Ground-state conditions that use the Hamiltonian: 8 electrons in 6 orbitals of the molecule OC1BC1

The molecule C₂H₅BO (SMILES OC1BC1, with its heavy atoms numbered from the left). Bond lengths in Å: O–C2 1.41; O–H5 0.96. We keep 8 electrons in 6 delocalized RHF/cc-pVDZ orbitals, named by their main parts, and freeze the other 22. Filled in the mean field: 1 = σ(O–H5) + σ(O–C2) + sp(O), 2 = σ(O–H5) − σ(O–C2), 3 = σ(O–H5) + σ(O–C2) − sp(O), 4 = p(O). Empty: 5 = σ*(O–H5) + σ*(O–C2), 6 = σ*(O–H5) − σ*(O–C2).

H = Σ h_pq E_pq + ½ Σ (pq|rs)(E_pq E_rs − δ_qr E_ps), where E_pq = a_p†a_q + b_p†b_q, and a and b annihilate up and down electrons. Our bounds are for this finite model, defined by these rounded integrals, with h_pq = h_qp, (pq|rs) = (qp|rs) = (rs|pq) and all others zero. Repulsion integrals under 15 were replaced by their mean field. All energies are in millihartree.
h11 = −5790, h22 = −4905, h33 = −4942, h44 = −5017, h55 = −3606, h66 = −3790, h13 = 138, h15 = −808, h16 = 88, h25 = −117, h26 = −979, h35 = −466
(11|11) = 747, (11|22) = 669, (11|33) = 674, (11|44) = 710, (11|55) = 585, (11|66) = 613, (22|22) = 653, (22|33) = 597, (22|44) = 614, (22|55) = 552, (22|66) = 602, (33|33) = 718, (33|44) = 658, (33|55) = 514, (33|66) = 570, (44|44) = 755, (44|55) = 533, (44|66) = 571, (55|55) = 549, (55|66) = 531, (66|66) = 602
(12|12) = 151, (13|13) = 125, (14|14) = 130, (15|15) = 97, (16|16) = 59, (23|23) = 40, (24|24) = 30, (25|25) = 67, (26|26) = 148, (34|34) = 42, (35|35) = 51, (36|36) = 53, (45|45) = 31, (46|46) = 18, (56|56) = 116
(11|15) = 147, (11|16) = −20, (11|25) = 18, (11|26) = 149, (11|35) = 77, (22|15) = 90, (22|26) = 108, (22|35) = 37, (33|13) = −72, (33|15) = 103, (33|16) = −15, (33|25) = 20, (33|26) = 150, (33|35) = 80, (44|13) = −39, (44|15) = 146, (44|16) = −19, (44|25) = 21, (44|26) = 166, (44|35) = 77, (55|12) = 28, (55|13) = 61, (55|15) = 81, (55|26) = 41, (55|35) = 27, (55|36) = −17, (55|56) = 28, (66|12) = −23, (66|15) = 71, (66|25) = 27, (66|26) = 84, (66|35) = 23, (66|56) = −22
(12|16) = 39, (12|23) = 18, (12|25) = −31, (12|36) = −65, (12|56) = 100, (13|15) = 17, (13|26) = −63, (14|34) = −31, (14|45) = 47, (15|25) = 16, (15|26) = 84, (15|35) = 56, (16|23) = −28, (16|25) = 36, (16|26) = −15, (23|25) = −21, (23|56) = 39, (24|46) = 18, (25|36) = 35, (25|56) = −58, (26|35) = 62, (26|56) = 15, (36|56) = −54

We want to raise a lower bound on the energy E of the lowest singlet by using that it is an eigenstate, and not just any state. The variational 2-RDM (two-electron reduced density matrix) lower bound, or bootstrap, is a semidefinite program. Its unknowns are the one- and two-body moments (expectation values), and it minimizes ⟨H⟩ under conditions that the true state meets. The moments that it finds, the minimizer, need not be those of any state. They can be taken real, and averaged over spin rotations and the changes of orbitals' signs that leave H unchanged. They obey the sum rules ⟨N⟩ = 8, ⟨E_pq N⟩ = 8⟨E_pq⟩ and ⟨S²⟩ = 0, with ⟨b_p†a_q S₊⟩ = 0 since S₊ = Σ a_p†b_p annihilates a singlet. The usual conditions are ⟨O†O⟩ ≥ 0 for every O that removes two electrons (the P condition), adds two (Q) or moves one (G), and each splits into a singlet and a triplet block by the spin of O. We first tried the removal, attachment and spin-flip conditions below on top of P, Q and G, with thresholds just under the exact ones, but together they closed under 1% of the gap. So, to give them more to do, we start with Q alone. At each step we try further conditions, going on to larger ones, up to a limit, if none gains much. We shortlist them by their results, and from that list keep the cheapest that gains at least three quarters as much as the best.

For orbital 1, say, α1 = a1†a1, β1 = b1†b1, α1′ = 1 − α1, n1 = E11, m1 = 2 − n1, S1 is its spin, and z1, s1 and d1 project on zero, single and double occupation. A configuration lists the number of electrons in each orbital. The upper bound comes from a trial state, here the lowest singlet eigenvector, at −23824.259. Its main configurations, with their weights rounded down, are 222200 97.9%, 202202 0.55%, 211211 0.41%, 112211 0.35%, 202220 0.16%, 121220 0.15%. Numbers are computed in floating point unless they are called proved. Proved bounds are rounded outwards. Unproved energies and gains can be off by 1 in their last digit, as we round them so that they add up. Working uses the printed numbers, an expectation value given without working uses the unrounded moments, and a 0 may be a small number rounded.

If O takes the state into sectors whose energies are all at least E + Δ, then ⟨O†[H, O]⟩ ≥ Δ⟨O†O⟩. With O a combination of single annihilators (removal) or creators (attachment), this is a matrix condition on the two-body moments, as in the extended Koopmans theorem. For spin flips, O is a combination of the a_p†b_q, and we add the same inequality for O†, which cancels the three-body terms.

We need proved thresholds Δ. The trial state proves E ≤ −23824.258, and P, Q and G prove these bounds on the neighbouring sectors, all rounded outwards.
Removing an electron gives a doublet, at least −23380.284. So removal energies are at least −23380.284 − (−23824.258) ≥ 443.
Adding an electron gives a doublet, at least −23316.233. So attachment energies are at least −23316.233 − (−23824.258) ≥ 508.
Flipping a spin gives a triplet, at least −23477.059. So spin-flip energies are at least −23477.059 − (−23824.258) ≥ 347.

Step 1. Q alone gives −24330.857, which leaves a gap of 506.598. We show a few of the moments, rounded, in units of 10⁻³. We mostly pick ones that differ a lot from the trial state's, or that a test below depends on.
moment | meaning | trial state | minimizer
d6 | orbital 6 doubly occupied | 7 | 409
n6 | electrons in orbital 6 | 22 | 35
n5n6 | electrons in orbital 5 times electrons in orbital 6 | 8 | −772
S5·S6 | spin correlation of orbital 5 and orbital 6 | −5 | 599
E53 | an electron from orbital 3 to orbital 5 | −13 | 221
E62 | an electron from orbital 2 to orbital 6 | −11 | 181
E65² | a pair from orbital 5 to orbital 6 | 9 | −2736
Against the trial state, the minimizer changes the terms of H that move no electrons by −27.51. Among the others, it saves most on moving a pair from orbital 5 to orbital 6 (−318.50).

The largest Δ at which each condition holds in the trial state is 510 for removal, 524 for attachment and 483 for spin flips, and in the minimizer 419, 713 and −20. That leaves out the eigenvectors of the right-hand side's matrix with eigenvalues under 0.0001.

At each step we search separately for broken removal, attachment and spin-flip inequalities, and reserve up to two numbered tests for them in this step, and up to one in each later step, even if other kinds of test promise more. To find the other numbered tests, we scan thousands of simple inequalities at the minimizer, and pick a few that it breaks, favouring short ones with a large estimated gain. For contrast, we sometimes add one that it meets.

(1) This tests the energy of flipping a spin in orbitals 5 and 6, with O = a5†b5 + 2 a5†b6 + 2 a6†b5. We write out the commutator's largest terms, with the moments as plain numbers, and add the others last.
⟨[O†, [H, O]]⟩ = ⟨256 E65² − 480 d6 + 660 E52E56 + (640/3) S5·S6 − 184 E65n6 + 128 n5n6 + 268 E63E65 + …⟩ = 256(−2.7364) − 480(0.4091) + 660(0.283) + (640/3)(0.5989) − 184(0.6764) + 128(−0.7716) + 268(0.3408) + 470.24 ≈ −243.99
⟨O†O + OO†⟩ = ⟨5 n5 + 4 n6 − 2 d5 − 4 n5n6 + (16/3) S5·S6 + 4 E65 − 8 n5E65 − 8 E65²⟩ = 33.18
With Δ = 347, ⟨[O†, [H, O]]⟩ − Δ⟨O†O + OO†⟩ = −243.99 − 347(33.18) = −11757.45, which is impossible. The trial state gives 51.09.

(2) This tests the energy of removing an electron from p(O), with O = b4.
⟨O†[H, O]⟩ = ⟨500 − 314 E62 − 154 E53 − 517.5 n5 + 637 m3 − 562 n6 + 599 m2 + …⟩ = 500 − 314(0.1807) − 154(0.2209) − 517.5(0.0416) + 637(0.0335) − 562(0.0352) + 599(0.0323) + 10.23 ≈ 418.85
⟨O†O⟩ = ⟨1 − ½ m4⟩ = 0.9998
With Δ = 443, ⟨O†[H, O]⟩ − Δ⟨O†O⟩ = 418.85 − 443(0.9998) ≈ −24.06, which is impossible. The trial state gives 67.11. Mixing in 24.06/91.17 ≈ 26% of the trial state would repair it, so alone it can close at most that much of the gap.

(3) An orbital that is empty or doubly occupied acts as a spin ½ (Anderson's pseudospin), which adding a pair flips. W = ¼[(n5 − 1)(n6 − 1) − (E56² + E65²)] is a product of the pseudospins of orbitals 5 and 6. It is ¼ or −¾ if neither is singly occupied, and otherwise 0. So W ≤ ¼(1 − s5).
⟨¼(1 − s5) − W⟩ = ⟨¼ n6 + ½ d5 − ¼ n5n6 + ½ E65²⟩ = ¼(35) + ½(404) − ¼(−772) + ½(−2736) ≈ −964, which is impossible. The trial state gives 11.

We can ask that a few orbitals have a positive reduced density matrix, with only the electron numbers and spins that the other orbitals can complete. Its higher moments are new unknowns, shared with any other condition on those orbitals.
A condition's cost is its number of Lagrange multipliers: one for an equation or inequality, and r(r + 1)/2 for each spin block with r rows, which makes 2034 for P, Q and G. Its least eigenvalue is that of its matrix at the current minimizer, in the moments' units, with a row for each distinct product of operators. Its gain is the rise in the bound when we add it and solve again. A density matrix has a row for each allowed state. Higher moments are chosen to make the least eigenvalue as large as possible, even where kept conditions share them.
To search for good orbitals for a type of condition, we estimate the gains of many choices, solve with up to three of the most promising, and list the best. Other candidates may just take the orbitals of a numbered test. In all we solve with 15 conditions, and list 13.
condition | cost | least eigenvalue | gain
(1) alone | 1 | – | 366.960
(2) alone | 1 | – | 2.336
density matrix of {5,6} | 15 | −482 | 406.795
removal energies ≥ 443 | 21 | – | 2.336
attachment energies ≥ 508 | 21 | – | 0.000
(3) for every choice of orbitals | 30 | – | 212.114
density matrix of {2,5,6} | 91 | −145 | 455.641
triplet P | 120 | 0.01 | 0.000
density matrices of {2,5,6} and {3,5,6} | 182 | −146 | 475.870
singlet P | 231 | −984 | 451.918
singlet G | 666 | −1984 | 499.593
triplet G | 666 | −992 | 454.993
spin-flip energies ≥ 347 | 666 | – | 420.138
We keep the density matrix of {5,6}, and the gap falls to 99.803.

Step 2.
moment | meaning | trial state | minimizer
n5 | electrons in orbital 5 | 20 | 92
m2n5 | holes in orbital 2 times electrons in orbital 5 | 15 | 132
m3n5 | holes in orbital 3 times electrons in orbital 5 | 12 | 61
E51E62 | electrons from orbital 1 to orbital 5 and from orbital 2 to orbital 6 | −98 | −368
E63E65 | electrons from orbital 3 to orbital 6 and from orbital 5 to orbital 6 | 1 | 249
With K = n5 + n6 electrons excited, ⟨K(K − 1)⟩/⟨K⟩ would be 1 for double excitations alone. It is 1.02 in the trial state and 1.89 in the minimizer, whose excitations come in larger bunches.

(4) This tests the amplitude for moving two electrons from orbitals 3 and 5 to orbital 6 with the P operators u = a3b5, v = b3a5 and w = a6b6.
⟨u†u⟩ = ⟨α3β5⟩ = ⟨β5 − α3′β5⟩ = 46 − 7 = 39
⟨v†v⟩ = ⟨β3α5⟩ = ⟨α5 − β3′α5⟩ = 46 − 7 = 39
⟨w†w⟩ = ⟨α6β6⟩ = 22
⟨u†v⟩ = ⟨−a3†b5†b3a5⟩ = −17
⟨u†w⟩ = ⟨a6†b6†b5a3⟩ = 124
⟨v†w⟩ = ⟨−a6†b6†b3a5⟩ = −124
For O = u − v − w, ⟨O†O⟩ = 39 + 39 + 22 − 2(−17) − 2(124) + 2(−124) = −362, which is impossible. The trial state gives 22.

Erdahl's T2 condition is ⟨O†O + OO†⟩ ≥ 0 for any sum O of products of a creator followed by two annihilators. The three-body terms cancel.
(5) This tests the amplitude for moving two electrons from orbitals 3 and 5 to orbital 6 with the T2 operators u = b5†b3a5, v = b5†a6b6 and w = b5†a2b6, writing (u,v) for ⟨u†v + vu†⟩.
(u,u) = ⟨β3α5β5′ + β3′α5′β5⟩ = ⟨α5 − β3′α5 + β3′β5 − α5β5⟩ = 46 − 7 + 24 − 23 = 40
(v,v) = ⟨β5′α6β6 + β5α6′β6′⟩ = ⟨β5 − β5α6 − β5β6 + α6β6⟩ = 46 − 22 − 24 + 22 = 22
(w,w) = ⟨α2β5′β6 + α2′β5β6′⟩ = ⟨β6 + α2′β5 − α2′β6 − β5β6⟩ = 27 + 29 − 17 − 24 = 15
(u,v) = ⟨−a6†b6†b3a5⟩ = −124
(u,w) = ⟨−a2†b6†b3a5⟩ = 13
(v,w) = ⟨−a6†a2β5 + a6†a2β6⟩ = −56 + (−52) = −108
For O = 2u + 2v + w, (O,O) = 4(40) + 4(22) + 15 + 8(−124) + 4(13) + 4(−108) = −1109, which is impossible. The trial state gives 78.

Three sets in braces give the orbitals for each of O's three factors. The stability condition is ⟨[O†, [H, O]]⟩ ≥ 0 for every combination O of the E_pq, which keeps N and S and so can't lower the energy.
We solve with 15 conditions, and list 12. From a long list like this one we also drop some at random, but never the best of all.
condition | cost | least eigenvalue | gain
(4) alone | 1 | – | 10.148
(5) with any coefficients | 6 | −134 | 17.204
attachment energies ≥ 508 | 21 | – | 0.000
removal energies ≥ 443 | 21 | – | 0.000
T2 on {5}†{5,6}{2,3,6} | 81 | −188 | 32.667
density matrix of {3,5,6} | 91 | −22 | 23.966
triplet P | 120 | 0.05 | 0.000
singlet P | 231 | −186 | 46.791
stability condition | 666 | – | 0.000
spin-flip energies ≥ 347 | 666 | – | 15.680
singlet G | 666 | −172 | 93.123
triplet G | 666 | −148 | 48.198
The last addition has cut the gain of spin-flip energies ≥ 347 from 420.138 to 15.680. We keep singlet G, and the gap falls to 6.680.

Step 3. The unit is now 10⁻⁴.
moment | meaning | trial state | minimizer
n6 | electrons in orbital 6 | 219 | 253
m2m3 | holes in orbital 2 times holes in orbital 3 | 44 | 143
n5n6 | electrons in orbital 5 times electrons in orbital 6 | 82 | 229
E62² | a pair from orbital 2 to orbital 6 | −1490 | −1699
E65² | a pair from orbital 5 to orbital 6 | 93 | −104
⟨K(K − 1)⟩/⟨K⟩ is 1.80, against 1.02 in the trial state.

(6) This tests the energy of flipping a spin in orbitals 5 and 6, with O = 3 a5†b6 + 3 a6†b5 − a6†b6.
⟨[O†, [H, O]]⟩ = ⟨−729 E62² − 1008 E51E53 + 729 E52² − 1152 n6 − 1839 E62E15 − 279 E51E62 + 1152 n5 + …⟩ = −729(−0.1699) − 1008(−0.0667) + 729(−0.0893) − 1152(0.0253) − 1839(0.0149) − 279(−0.0947) + 1152(0.0224) + (−9.72) ≈ 111.95
⟨O†O + OO†⟩ = ⟨9 n5 + 10 n6 − 2 d6 − 9 n5n6 + 12 S5·S6 − 6 E65 + 12 E65n6 − 18 E65²⟩ = 0.4066
With Δ = 347, ⟨[O†, [H, O]]⟩ − Δ⟨O†O + OO†⟩ = 111.95 − 347(0.4066) ≈ −29.14, which is impossible. The trial state gives 108.98. So alone it can close at most 29.14/138.12 ≈ 21% of the gap.

T2′ extends T2 by letting each of its two squares add its own single annihilators, on any of the same orbitals, to O.
(7) This tests the amplitude for moving a pair from orbital 2 to orbital 6 with the T2′ operators u = a5†a2a6, v = b6†a2b5, w = β2′a3 and x = b2†b5a6.
(u,u) = ⟨α2α5′α6 + α2′α5α6′⟩ = ⟨α6 + α2′α5 − α2′α6 − α5α6⟩ = 127 + 53 − 115 − 48 = 17
(v,v) = ⟨α2β5β6′ + α2′β5′β6⟩ = ⟨β5 − α2′β5 + α2′β6 − β5β6⟩ = 112 − 64 + 106 − 48 = 106
(w,w) = ⟨β2′α3 + β2′α3′⟩ = ⟨β2′⟩ = 124
(x,x) = ⟨β2′β5α6 + β2β5′α6′⟩ = ⟨1 − β2′ − β5 − α6 + β2′β5 + β2′α6 + β5α6⟩ = 10000 − 124 − 112 − 127 + 53 + 106 + 67 = 9863
(u,v) = ⟨a6†b6†b5a5⟩ = −52
(u,w) = 0
(u,x) = ⟨a5†b5†b2a2⟩ = −447
(v,w) = 0
(v,x) = ⟨a6†b6†b2a2⟩ = −850
(w,x) = ⟨−a6†b5†b2a3⟩ = 358
For O = 10u + 8v − 2w + x, (O,O) = 100(17) + 64(106) + 4(124) + 9863 + 160(−52) − 40(0) + 20(−447) − 32(0) + 16(−850) − 4(358) = −13449, which is impossible. The trial state gives 9438. So alone it can close at most 13449/22887 ≈ 59% of the gap.

We solve with 12 conditions, and list 10.
condition | cost | least eigenvalue | gain
(7) alone | 1 | – | 1.367
(6) alone | 1 | – | 0.060
(7) with any coefficients | 10 | −82 | 1.418
removal energies ≥ 443 | 21 | – | 0.000
attachment energies ≥ 508 | 21 | – | 0.000
density matrix of {2,5,6} | 91 | −13 | 3.466
triplet P | 120 | 6.4 | 0.000
singlet P | 231 | −109 | 2.863
triplet G | 666 | −52 | 4.422
spin-flip energies ≥ 347 | 666 | – | 0.093
We keep the density matrix of {2,5,6}, and the gap falls to 3.214.

Step 4. The unit is now 10⁻⁵.
moment | meaning | trial state | minimizer
d5 | orbital 5 doubly occupied | 587 | 936
z4 | p(O) empty | 47 | 96
S3·S4 | spin correlation of orbital 3 and p(O) | 0 | 25
S5·S6 | spin correlation of orbital 5 and orbital 6 | −488 | −112
E63² | a pair from orbital 3 to orbital 6 | −6006 | −9573
Against the trial state, the minimizer changes the terms of H that move no electrons by +2.33. Among the others, it saves most on moving a pair from orbital 3 to orbital 6 (−1.89), then a pair from orbital 1 to orbital 5 (−1.40), then a pair from orbital 1 to orbital 6 (−1.28).
⟨K(K − 1)⟩/⟨K⟩ is 1.52, against 1.02 in the trial state.

(8) Let T = S2 + S4 + S6, the spin of orbitals 2, 4 and 6, and X = s2 − s4 − s6. If just 2 is singly occupied, X = 1 and a spin is left over, so T² ≥ ¾. Otherwise X ≤ 0. So T² ≥ ¾X.
⟨T² − ¾X⟩ = ⟨(3/2) s4 + (3/2) s6 + 2 S2·S4 + 2 S2·S6 + 2 S4·S6⟩ = (3/2)(−8) + (3/2)(349) + 2(6) + 2(−181) + 2(−42) = 77.5, so it holds. The trial state gives 647.

(9) W = S4·S6 − 3 S3·S4 vanishes unless p(O) has an unpaired electron. If only orbital 6 has one too, W ≥ −¾, and if only 3 has, W ≥ −¾. If both have, W is −½ in the quartet and ½ ± ½√13 in the doublets. So, rounding down, W ≥ −(11/8) s4.
⟨(11/8) s4 + S4·S6 − 3 S3·S4⟩ = (11/8)(−8) + (−42) − 3(25) = −128, which is impossible. The trial state gives 0.

We solve with 12 conditions, and list 10.
condition | cost | least eigenvalue | gain
(9) alone | 1 | – | 0.103
removal energies ≥ 443 | 21 | – | 0.000
attachment energies ≥ 508 | 21 | – | 0.000
density matrix of {1,2,3} | 91 | −17 | 0.543
density matrix of {3,4,6} | 91 | −4.3 | 0.132
triplet P | 120 | 107 | 0.000
density matrices of {1,2,3} and {1,3,4} | 182 | −17 | 0.752
singlet P | 231 | −327 | 1.256
triplet G | 666 | −268 | 1.434
spin-flip energies ≥ 347 | 666 | – | 0.000
We keep singlet P, and the gap falls to 1.958.

Step 5.
moment | meaning | trial state | minimizer
z4 | p(O) empty | 47 | 67
n5n6 | electrons in orbital 5 times electrons in orbital 6 | 823 | 1442
S3·S4 | spin correlation of orbital 3 and p(O) | 0 | 12
S5·S6 | spin correlation of orbital 5 and orbital 6 | −488 | −336
E62² | a pair from orbital 2 to orbital 6 | −14895 | −15754
⟨K(K − 1)⟩/⟨K⟩ is 1.41, against 1.02 in the trial state.

(10) X = β3′ + α4′ − β4′ takes integer values, so X(X − 1) ≥ 0.
⟨½X(X − 1)⟩ = ⟨β4′ + β3′α4′ − β3′β4′ − α4′β4′⟩ = 52 + 10 − 18 − 67 = −23, which is impossible. The trial state gives 0.

We solve with 9 conditions, and list 7.
condition | cost | least eigenvalue | gain
density matrix of {3,4} | 15 | −10 | 0.050
removal energies ≥ 443 | 21 | – | 0.000
attachment energies ≥ 508 | 21 | – | 0.000
density matrix of {1,3,5} | 91 | −8.5 | 0.230
triplet P | 120 | 78 | 0.000
spin-flip energies ≥ 347 | 666 | – | 0.000
triplet G | 666 | −187 | 0.636
We keep triplet G, and the gap falls to 1.322.

How much does the threshold matter? The least spin-flip energy, from the sectors' lowest eigenvalues, is 479.0. We impose the spin-flip condition with several thresholds, valid or not.
Δ | bound at the start | with our other additions
147 | −23936.424 | −23825.581
347 | −23910.719 | −23825.581
488 | −23893.669 | −23825.572
513 | −23888.909 | −23822.663
583 | over 100 above the trial state | over 100 above the trial state
From Δ = 513 on, a result lies above the trial state's −23824.259. So a threshold that is only guessed can give a false bound.

Our five additions cost 1669. Leaving out each addition in turn would lose 0.000, 25.091, 0.066, 0.458 and 0.636. So the density matrix of {5,6} could now be dropped. For comparison, P, Q and G leave 1.388 alone, or 0.014 with all of T2′.

For the conditions that we kept, the Lagrange multipliers write H as a constant plus terms with nonnegative expectation values (a sum-of-squares certificate, too long to print). Rounding them and the trial state, checking in exact arithmetic and rounding the result outwards proves −23825.581 ≤ E ≤ −23824.258.
Evaluating the certificate in the trial state shows where the remaining gap is, rounded so as to add up: 0.383 in Q, 0.684 in singlet G, 0.062 in the density matrix of {2,5,6}, 0.060 in singlet P and 0.133 in triplet G. The other condition has under 0.001.